A ring of 19 squares around 1/2 of a flux quantum

· · · · · A ·
· · B C D E F
· G H ○ ○ I ·
· J ○ ○ K L ·
M N O P Q · ·
· R S · · · ·

A flux f = 1/2 threads the hole ○, and the lettered unit squares are field-free, with Neumann walls. Bound the lowest eigenvalue λ₁ of the continuum magnetic Laplacian.

Bounds, including those on the difference between two levels, are rounded outwards (lower ones down, upper ones up). Gaps and that difference come from the printed bounds.

For an upper bound, let ψ have constant modulus, and let its phase change only across the strips from the hole to the outside: C, D, I, J and P of length 1; BH, GH, KL, KQ and OS of length 2. They cross at right angles in H and K, and add like resistors, to Σ1/length = 15/2, so λ₁ ≤ π²/(19×15/2) ≤ 0.0693.

From below, split ψ into its means on the squares and a remainder, which costs at least π². That gives 1/λ₁ ≤ 1/a + 1/π², where a is the lowest level of the squares' graph Laplacian, with the phase π on NO and RS. Less 0.0341, that matrix has these Gaussian pivots:

square | neighbours | diagonal | pivot
A | E | 0.9659 | 0.966
B | C H | 1.9659 | 1.966
C | B D | 1.9659 | 1.457
D | C E | 1.9659 | 1.280
E | A D F I | 3.9659 | 2.149
F | E | 0.9659 | 0.501
G | H J | 1.9659 | 1.966
H | B G | 1.9659 | 0.609
I | E L | 1.9659 | 0.970
J | G N | 1.9659 | 0.989
K | L Q | 1.9659 | 1.966
L | I K | 1.9659 | 0.381
M | N | 0.9659 | 0.966
N | J M O R | 3.9659 | 1.800
O | N P S | 2.9659 | 2.410
P | O Q | 1.9659 | 1.551
Q | K P | 1.9659 | 0.160
R | N S | 1.9659 | 1.229
S | O R | 1.9659 | 0.00069

All 19 are positive, so a > 0.0341 and λ₁ ≥ 0.0339. On Crouzeix–Raviart triangles of diameter h:

h | edges | Liu's bound | linear Ritz | gap/Ritz | time
1 | 132 | 0.0399 | 0.0522 | 24% | 20 ms
1/2 | 492 | 0.0426 | 0.0477 | 11% | 40 ms
1/4 | 1896 | 0.0439 | 0.0460 | 4.6% | 70 ms
1/8 | 7440 | 0.04453 | 0.04531 | 1.7% | 0.3 s

Given Liu's bound on a higher level, Lehmann–Goerisch with quartic elements encloses two.

f | graph bound | given | λ₁ | λ₂ | strips' bound
1/12 | 0.00103 | λ₃ ≥ 0.255 | 0.001380 to 0.001381 | 0.1390 to 0.1391 | π²/5130 ≤ 0.00193
1/6 | 0.00417 | λ₃ ≥ 0.275 | 0.005509 to 0.005510 | 0.1229 to 0.1230 | 2π²/2565 ≤ 0.00770
1/4 | 0.00936 | λ₃ ≥ 0.301 | 0.01234 to 0.01235 | 0.1035 to 0.1036 | π²/570 ≤ 0.0174
1/3 | 0.0164 | λ₃ ≥ 0.328 | 0.02179 to 0.02181 | 0.08396 to 0.08398 | 8π²/2565 ≤ 0.0308
5/12 | 0.0254 | λ₃ ≥ 0.354 | 0.03367 to 0.03368 | 0.06569 to 0.06571 | 5π²/1026 ≤ 0.0481
1/2 | 0.0339 | λ₃ ≥ 0.367 | 0.04490 to 0.04491 | 0.05228 to 0.05229 | 2π²/285 ≤ 0.0693

At f = 1/2 they avoid crossing by 0.00737 to 0.00739, and the lower quartic state has these probabilities, in percent and uncertified:

   ·    ·    ·    ·    ·  0.7    ·
   ·    ·  1.9  0.5  0.1  0.8  1.0
   ·  5.2  3.4    ○    ○  2.1    ·
   ·  7.6    ○    ○  5.5  4.0    ·
10.4  9.9  9.9  8.6  7.0    ·    ·
   · 10.8 10.6    ·    ·    ·    ·